Two unequal rooms joined by one door

The hard box 0 < x < 8, 0 < y < 3 has a thin hard wall at x = 6, open for 1 < y < 2. Bound the lowest levels of the continuum −∇².

Bounds, including those on the lowest level's shift, are rounded outwards (lower ones down, upper ones up). Gaps, percentages and the shift come from the printed numbers.

Without the wall, the first levels are 73π²/576 = 1.251 and 25π²/144 = 1.713. With the door shut, the first is 5π²/36 = 1.37078. At energy E, the mode sin qy with q = mπ/3 has κ = √(q² − E), and with unit value at the wall and zero at both ends, its slope drops there by D = κ(coth 6κ + coth 2κ).

Weinstein's method lowers the levels by relaxing ψ = 0 on the wall to the single condition ∫gψ dy = 0. Take g = 1 on (0, 0.75), 4 on (0.75, 1), 4 on (2, 2.25) and 1 on (2.25, 3), so that G = ∫g sin qy dy = [1 + 3 cos(3q/4) − 4 cos(q) + 4 cos(2q) − 3 cos(9q/4) − cos(3q)]/q. At E = 1.35:

m | κ | D | G | G²/D ≤
1 | 0.50337i | −3.808 | 2.142 | −1.204
3 | 2.919 | 5.838 | 1.833 | 0.576
5 | 5.105 | 10.21 | −1.192 | 0.140
7 | 7.238 | 14.48 | 0.306 | 0.007
9 | 9.353 | 18.71 | 1.511 | 0.123
11 | 11.46 | 22.92 | −0.542 | 0.013
13 | 13.564 | 27.13 | −0.459 | 0.008
15 | 15.665 | 31.33 | 0.907 | 0.027
17 | 17.764 | 35.53 | 0.126 | 0.001
19 | 19.863 | 39.73 | −0.314 | 0.003

The modes that the table skips have G = 0. The later terms add at most 0.011, for a total of at most −0.295. A negative total means that the constraint removes the one level below E, so λ₁ ≥ 1.35. From above, let ψ solve −∇²ψ = Eψ in each room. Across the door it is piecewise linear, with 0 at the ends and 1 at 1.5. Its transform is F = [−2 sin(q) + 4 sin(3q/2) − 2 sin(2q)]/q². At E = 1.37:

m | κ | D | F | F²D ≤
1 | 0.52285494i | −116.85 | 0.4887 | −27.90
3 | 2.9154 | 5.831 | −0.405 | 0.96
5 | 5.103 | 10.21 | 0.272 | 0.76
7 | 7.236 | 14.47 | −0.139 | 0.28
9 | 9.352 | 18.70 | 0.045 | 0.04
11 | 11.46 | 22.92 | −0.004 | 0.01
13 | 13.563 | 27.13 | 0.003 | 0.01
15 | 15.664 | 31.33 | −0.016 | 0.01
17 | 17.764 | 35.53 | 0.0236 | 0.02
19 | 19.86 | 39.72 | −0.019 | 0.02

The modes that the table skips have F = 0. The later terms add at most 0.03, for a total of at most −25.76. This has the sign of ∫|∇ψ|² − Eψ², so λ₁ ≤ 1.37. With several functions of each kind the sums become matrices, whose negative eigenvalues count the levels. The first row below starts afresh, with a constant g on each piece of wall and a single hat function in each door, and later rows subdivide these, most finely near the wall's tips. Levels that the first row already fixes to within 0.05% are left out.

functions g, ψ | λ₁ | λ₂ | λ₃ | λ₅ | λ₁'s gap/shift | time
2, 1 | 1.345 to 1.361 | 2.067 to 2.150 | 2.87 to 3.23 | 4.656 to 4.661 | 115% | 0.1 s
6, 3 | 1.3549 to 1.3588 | 2.118 to 2.138 | 3.058 to 3.158 | 4.658 to 4.660 | 28% | 0.1 s
12, 7 | 1.35639 to 1.35734 | 2.125 to 2.131 | 3.094 to 3.120 | 4.658 to 4.660 | 6.8% | 0.2 s
26, 17 | 1.356827 to 1.356901 | 2.128 to 2.129 | 3.105 to 3.108 | 4.659 to 4.660 | 0.53% | 0.3 s

The shift of λ₁ from the shut room is 0.01387 to 0.01396, and the table divides by the first. That is 12% of what removing the wall would give, with 33% of it open.